Boundary terms in a cluster bound for the t–J model on the rectangular lattice at n = 3/8

Spin-½ electrons move on an infinite two-dimensional lattice, and the operators c are projected so that no site is doubly occupied. The bond vectors, in the lattice basis, are of two types:
  α (chains): (1,0), with t = 1, J = 1
  β (between chains): (0,1), with t = 0.5, J = 0.25
Each site has four bonds.

  H = Σ_bonds [−t T_ij + J(S_i·S_j − (1/4) n_i n_j)],

with T_ij = Σ_σ (c†_iσ c_jσ + h.c.), n_i = n_i↑ + n_i↓ and S_i the spin at i. There are n = 3/8 electrons per site, and e is the ground-state energy per site.

Take the cluster 01 02 10 11 12 21, with sites numbered 1 to 6 in that order. Sites are named by position, so 10 is the site at (1,0). Which equalities between the means of equivalent operators raise its lower bound on e most, starting from equal weights?

Bounds are rounded outwards (lower ones down, upper ones up). Gaps and percentages come from the printed numbers.

Averaging a ground state over the lattice's symmetries keeps its energy and gives equivalent terms equal means. So if a cluster operator h has the same total coefficient, for each type of term, as one cell of H − μ Σ n_i, then e − 0.375μ = ⟨h⟩, which is at least the lowest level λ of h over all sectors of particle number and Sᶻ. Each bound has its own best μ, and a cluster's means refer to a mixture of the lowest states of h with the right density. The cluster has the bonds α 14 25 46, β 12 34 45. Equal weights give
  h = −(1/3)(T_14 + T_25 + T_46) − (1/6)(T_12 + T_34 + T_45) + (1/3)(S_1·S_4 + S_2·S_5 + S_4·S_6) − (1/12)(n_1 n_4 + n_2 n_5 + n_4 n_6) + (1/12)(S_1·S_2 + S_3·S_4 + S_4·S_5) − (1/48)(n_1 n_2 + n_3 n_4 + n_4 n_5) − μ[(1/6)(n_1 + n_2 + n_3 + n_4 + n_5 + n_6)],
and e ≥ −1.0180 at μ ≈ −0.79. The largest sector has 90 states. Some of the means that should agree are (uncertified)
  T_14 0.622, T_25 0.754, T_46 0.634;
  S_1·S_4 −0.113, S_2·S_5 −0.042, S_4·S_6 −0.066;
  n_1 n_4 0.155, n_2 n_5 0.057, n_4 n_6 0.097;
  T_12 0.538, T_34 0.367, T_45 0.461;
  S_1·S_2 −0.060, S_3·S_4 −0.014, S_4·S_5 −0.094;
  n_1 n_2 0.126, n_3 n_4 0.022, n_4 n_5 0.199;
  n_1 0.415, n_2 0.442, n_3 0.090, n_4 0.546, n_5 0.428, n_6 0.328.

Upper bounds come from trial states. Uncorrelated sites, filled at random, have energy −45/1024. A Fermi sea with one fixed spin direction on each site (a net spin of 0.19 per site) gives e ≤ −0.6322. Separate strips holding 7/8 of the bonds, in matrix-product states of bond dimension 120, give e ≤ −0.7028. A gap is the distance from a lower bound to −0.7028, relative to the energy −45/1024 + 0.7028 ≈ 0.6589 gained over the uncorrelated sites.

If operators F and G are equivalent in the lattice, a multiple of F − G may be added to h, and the best one forces ⟨F⟩ = ⟨G⟩. We write S_ij = ½ c†_i σ c_j + h.c. (σ being the Pauli matrices). For the five types of operator whose means disagree most, among simple ones on up to three orbitals, imposing just the most violated relation gives
  n_4 − n_3, with mean 0.456: e ≥ −0.9622;
  n_4 T_25 − n_3 T_46, with mean 0.365: e ≥ −0.9711;
  n_4 T_12 − n_6 T_34, with mean 0.211: e ≥ −1.0008;
  n_2 n_4 − n_3 n_6, with mean 0.210: e ≥ −0.9824;
  T_15 − T_13, with mean 0.198: e ≥ −1.0113.
Each step below makes such trials and keeps the best, reoptimizing all coefficients. An arrow is a translation, and ~ another symmetry.
step | F | G | their sites | ⟨F⟩, ⟨G⟩ before | both after | lower bound | its rise as a share of the starting gap
1 | n_4 | n_3 | 11 → 10 | 0.546, 0.090 | 0.408 | −0.9622 | 18%
2 | n_4 T_12 | n_6 T_34 | 11 01 02 ~ 21 10 11 | 0.211, 0.071 | 0.151 | −0.9538 | 2.7%
3 | T_25 | T_46 | 02 12 → 11 21 | 0.717, 0.574 | 0.628 | −0.9498 | 1.3%
4 | n_4 T_25 | n_1 T_25 | 11 02 12 ~ 01 02 12 | 0.241, 0.154 | 0.206 | −0.9454 | 1.4%
5 | n_1 n_4 | n_2 n_5 | 01 11 → 02 12 | 0.093, 0.041 | 0.075 | −0.9428 | 0.8%
6 | S_5·S_6 | S_1·S_5 | 12 21 ~ 01 12 | −0.043, −0.075 | −0.063 | −0.9406 | 0.7%
7 | S_1·S_23 | S_4·S_23 | 01 02 10 ~ 11 02 10 | −0.078, −0.101 | −0.091 | −0.9396 | 0.3%
8 | T_15 | T_24 | 01 12 ~ 02 11 | 0.510, 0.461 | 0.482 | −0.9388 | 0.3%
9 | n_6 T_34 | n_1 T_45 | 21 10 11 ~ 01 11 12 | 0.155, 0.140 | 0.150 | −0.9384 | 0.1%
10 | n_3 T_12 | n_2 T_34 | 10 01 02 ~ 02 10 11 | 0.174, 0.157 | 0.167 | −0.9382 | 0.1%
11 | n_4 T_13 | n_2 T_15 | 11 01 10 ~ 02 01 12 | 0.148, 0.131 | 0.141 | −0.9379 | 0.1%
12 | n_4 T_15 | n_5 T_24 | 11 01 12 ~ 12 02 11 | 0.146, 0.135 | 0.143 | −0.9377 | 0.1%
13 | T_12 | T_34 | 01 02 → 10 11 | 0.512, 0.488 | 0.502 | −0.9373 | 0.1%
14 | S_6·S_15 | S_1·S_36 | 21 01 12 ~ 01 10 21 | −0.104, −0.117 | −0.109 | −0.9369 | 0.1%
15 | n_1 T_24 | n_4 T_36 | 01 02 11 ~ 11 10 21 | 0.147, 0.134 | 0.142 | −0.9367 | 0.1%

Steps 2, 4, 6, 7, 8, 9, 10, 11, 12, 14 and 15 bring in operators that h did not contain. Rounded to three decimals, the final certificate, at μ = −1.124, adds to h
  0.218(n_4 − n_3) + 0.088(n_4 T_12 − n_6 T_34) + 0.137(T_25 − T_46) + 0.091(n_4 T_25 − n_1 T_25) − 0.039(n_1 n_4 − n_2 n_5) + 0.1(S_5·S_6 − S_1·S_5) + 0.186(S_1·S_23 − S_4·S_23) + 0.06(T_15 − T_24) + 0.096(n_6 T_34 − n_1 T_45) + 0.048(n_3 T_12 − n_2 T_34) + 0.082(n_4 T_13 − n_2 T_15) + 0.102(n_4 T_15 − n_5 T_24) + 0.049(T_12 − T_34) + 0.076(S_6·S_15 − S_1·S_36) + 0.039(n_1 T_24 − n_4 T_36).
With 0, 1, 2, … electrons the lowest levels are about 0.00, −0.39, −0.515, −0.515, −0.507, −0.39, 0.20. The proved minimum gives e ≥ −0.5152 − 1.124 × 0.375 = −0.9367.

Optimizing the weights of H's terms imposes 17 relations and gives −0.9421. Whole families add to that:
family | more relations | lower bound | share of that gap closed
+ n_k T_ij | 34 | −0.9349 | 3.0%
+ S_k·S_ij | 34 | −0.9359 | 2.6%
+ T_ij | 4 | −0.9378 | 1.8%
+ n_k S_i·S_j | 34 | −0.9391 | 1.3%
+ n_i n_j | 4 | −0.9396 | 1.0%
+ S_i·S_j | 4 | −0.9410 | 0.5%
+ n_k n_i n_j | 10 | −0.9412 | 0.4%
+ the families on up to two orbitals together | 12 | −0.9376 | 1.9%
+ the families on up to three orbitals together | 124 | −0.9330 | 3.8%
The single families' largest mismatches at the optimized weights are n_4 T_15 0.151 against n_5 T_24 0.116; S_3·S_14 −0.103 against S_1·S_25 −0.118; T_15 0.518 against T_24 0.440; n_6 S_1·S_3 0.002 against n_1 S_3·S_6 −0.004; n_2 n_4 0.122 against n_3 n_6 0.103; S_1·S_3 −0.050 against S_1·S_5 −0.065; n_2 n_4 n_5 0.011 against n_3 n_4 n_6 0.006.
The last row took 7 s from a warm start, and the 15 chosen relations reach 96% of its gain over their starting point.

The gap 0.2302 of the best bound splits among the terms of H by the difference of their uncertified means:
term | coefficient per site | mean in the bound | in the best trial state | part of the gap
T_ij on α bonds | −1 | 0.57420 | 0.48907 | 0.085
S_i·S_j on α bonds | 1 | −0.06560 | −0.04108 | 0.025
n_i n_j on α bonds | −0.25 | 0.08756 | 0.09746 | −0.002
T_ij on β bonds | −0.5 | 0.50546 | 0.27248 | 0.116
S_i·S_j on β bonds | 0.25 | −0.04959 | −0.01763 | 0.008
n_i n_j on β bonds | −0.0625 | 0.09883 | 0.12288 | −0.002

Result: −0.9330 ≤ e ≤ −0.7028, a gap of 35%. The lower bound comes from adding the families on up to three orbitals together, by a separate certificate that is not shown. The best mean-field energy found, −0.6322, is too high by 0.0706 to 0.3008.